Electrons at fillings 1/6, 3/10 and 3/7 of a Landau level that is 90% n = 1 and 10% n = 0, between two metal gates

Spin-polarized electrons on the infinite plane are confined to a Landau level that is 90% n = 1 and 10% n = 0, with ν particles per flux quantum. Lengths are in magnetic lengths ℓ, and energies in e²/ℓ. Metal planes lie at distance 3 on both sides. The pair potential is v(r) = Σⱼ (−1)ʲ/√(r² + 36j²), summed over all integers j, with transform v̂(k) = 2π tanh(3k)/k. The level's form factor is F = 1 − (9/20)x, with x = k². We bound ε, the least interaction energy per particle less the uniform mean field, in this projected model.

Bounds are rounded outwards: lower ones and their terms down, and upper ones (the trial states' energies) up. Gaps and percentages come from the printed numbers.

The guiding centres Rⱼ have a structure factor s = ⟨|Σⱼ exp(ik·Rⱼ)|²⟩/N ≥ 0, averaged over angles and without the mean density's peak. Write x = k² and [f] = ∫s f exp(−x/2) dx. A particle has on average aₘ = 2ν − 2(−1)ᵐ + [Lₘ] ≥ 0 partners of relative angular momentum m, with Laguerre's Lₘ(x). The statistics make aₘ = 0 for even m. With U = (1 − (9/20)x)² v̂/(4π), ε = ε₀ + [U]/2, where ε₀ = −½∫U exp(−x/2) dx = −0.33766, rounded down. Since s ≥ 0, any W ≤ U has [W] ≤ [U]. A certificate is a W whose moment the constraints bound from below. Interval arithmetic proves each inequality for all x > 0.

Those are the pair constraints. For three-fermion operators O, ⟨O†O + OO†⟩ ≥ 0 gives matrix conditions on the same unknowns. T2 is for a pair with odd m and a hole with angular momentum j about it, up to some m + j. Its diagonal is aₘ/4 + [ψ] ≥ 1, where ψ = 2(i!/(i + l)!) xˡ Lᵢ⁽ˡ⁾(x)² exp(−x/2), i = min(m, j) and l = |m − j|. T1 is for three particles, up to some total angular momentum, and starts with 3a₁ + a₃ ≥ 16 − 16/(3ν).

ν = 1/6.
W = 0.188L₀ + 0.076L₁ + 0.106L₂ + 0.022L₃ = 0.392 − 0.354x + 0.172x²/2 − 0.022x³/6 ≤ U

x | 0.5 | 1 | 1.6 | 4 | 7.4 | 10 | 15
U | 0.4127 | 0.1505 | 0.0310 | 0.1600 | 0.9979 | 1.937 | 4.268
W | 0.2360 | 0.1203 | 0.0307 | 0.1173 | 0.9959 | 1.785 | 2.057

So [W] = 0.392 − 0.784ν + 0.076a₁ + 0.022a₃, and ε ≥ −0.33766 + 0.13066 = −0.20700.

ν = 3/10. Use T2 for m = 1 and j = 2, with ψ = x(2 − x)² exp(−x/2). The optimum with pair constraints alone violates it, with a₁/4 + [ψ] = 0.909.
W = 0.1118L₀ + 0.03325L₁ + 0.0735L₂ + 0.0059L₃ + 0.0258ψ = 0.22445 − 0.19795x + 0.0912x²/2 − 0.0059x³/6 + 0.0258ψ ≤ U

x | 0.5 | 1 | 2.2 | 4 | 6.2 | 12
U | 0.4127 | 0.1505 | 0.00003 | 0.1600 | 0.6434 | 2.794
W | 0.1594 | 0.0868 | −0.0001 | 0.1552 | 0.6428 | 2.793

So [W] = 0.3181 − 0.4489ν + 0.0268a₁ + 0.0059a₃ + 0.0258(a₁/4 + [ψ] − 1), and ε ≥ −0.33766 + 0.09171 = −0.24595.

ν = 3/7. Use T2 for m = 1 and j = 2, with ψ = x(2 − x)² exp(−x/2). The optimum with pair constraints alone violates it, with a₁/4 + [ψ] = 0.719.
W = 0.113L₀ + 0.03075L₁ + 0.078L₂ + 0.009L₃ + 0.015ψ = 0.23075 − 0.21375x + 0.105x²/2 − 0.009x³/6 + 0.015ψ ≤ U

x | 0.5 | 1 | 2.3 | 4 | 7.5 | 10 | 15
U | 0.4127 | 0.1505 | 0.0004 | 0.1600 | 1.030 | 1.937 | 4.268
W | 0.1500 | 0.0771 | −0.0004 | 0.1522 | 1.028 | 1.908 | 3.796

So [W] ≥ 0.15171 + 0.015(a₁/4 + [ψ] − 1) + 0.009(3a₁ + a₃ − 32/9), and ε ≥ −0.33766 + 0.07585 = −0.26181.

Upper bounds come from Hartree–Fock states. Uniform occupation gives νε₀, and each density wave adds its direct energy less its exchange. Laughlin's 1/p state has aₘ = 0 for m < p, so its energy is at most the largest that the constraints then allow. One crystal that converged poorly is left out.

State | ν = 1/6 | ν = 3/10 | ν = 3/7
uniform occupation | −0.0562 | −0.1012 | −0.1447
stripes | −0.1445 (period 5.4) | −0.1942 (period 4.8) | −0.2254 (period 4.7)
triangular Wigner crystal | −0.1740 | −0.2135 | −0.2300
triangular crystal of 2-particle bubbles | −0.0951 | −0.1882 | −0.2295
Laughlin fluid | −0.0706 (1/5 with quasiholes) | −0.0984 (1/3 with quasiholes) | –
triangular crystal of 3-particle bubbles | – | – | −0.2113
domains of Laughlin's 1/3 and 2/3 | – | – | −0.1111

Optimized lower bounds follow, first from the pair constraints up to a given m, and last with one group of them left out.

Constraints | ν = 1/6 | ν = 3/10 | ν = 3/7 | Time
s ≥ 0 alone | −0.3377 | −0.3377 | −0.3377 | –
m ≤ 1 | −0.3377 | −0.3377 | −0.3377 | 0.03 s
m ≤ 3 | −0.2067 | −0.2494 | −0.2710 | 0.04 s
m ≤ 5 | −0.1901 | −0.2484 | −0.2689 | 0.05 s
m ≤ 7 | −0.1859 | −0.2475 | −0.2689 | 0.06 s
m ≤ 11 | −0.1852 | −0.2472 | −0.2673 | 0.07 s
m ≤ 15 | −0.1851 | −0.2469 | −0.2670 | 0.1 s
m ≤ 19 | −0.1850 | −0.2469 | −0.2669 | 0.1 s
pairs and T1 to 15 | −0.1850 | −0.2469 | −0.2581 | 0.2 s
pairs and T2 to 4 | −0.1850 | −0.2451 | −0.2645 | 0.1 s
pairs and T2 to 10 | −0.1849 | −0.2364 | −0.2554 | 0.3 s
pairs and T1 to 15 and T2 to 16 | −0.1846 | −0.2338 | −0.2532 | 1.3 s
m ≤ 19 without the statistics' zeros | −0.1851 | −0.2475 | −0.2706 | –
m ≤ 19 without aₘ ≥ 0 | −0.2345 | −0.2510 | −0.2670 | –

With gaps relative to the best trial state's gain over uniform occupation:
At ν = 1/6, −0.1846 ≤ ε ≤ −0.1740 (9.0%); T1 and T2 close 3.6% of the gap that pairs leave.
At ν = 3/10, −0.2338 ≤ ε ≤ −0.2135 (18%); T1 and T2 close 39% of the gap that pairs leave.
At ν = 3/7, −0.2532 ≤ ε ≤ −0.2300 (27%); T1 and T2 close 37% of the gap that pairs leave.

The first amplitudes at the relaxations' optima are uncertified, and 0 means under 0.0005.

m | 1 | 3 | 5 | 7
pseudopotential Vₘ | 0.244 | 0.131 | 0.0656 | 0.0395
ν = 1/6: aₘ with pair constraints | 0 | 0 | 0 | 0
with T1 and T2 | 0 | 0 | 0 | 0
in the best trial state | 0.002 | 0.05 | 0.29 | 0.81
ν = 3/10: aₘ with pair constraints | 0 | 0 | 3.73 | 2.56
with T1 and T2 | 0 | 0.80 | 2.57 | 1.26
in the best trial state | 0.17 | 1.04 | 1.92 | 1.68
ν = 3/7: aₘ with pair constraints | 0.80 | 0.19 | 5.15 | 1.66
with T1 and T2 | 0.63 | 1.67 | 2.67 | 1.70
in the best trial state | 0.74 | 2.21 | 2.08 | 1.27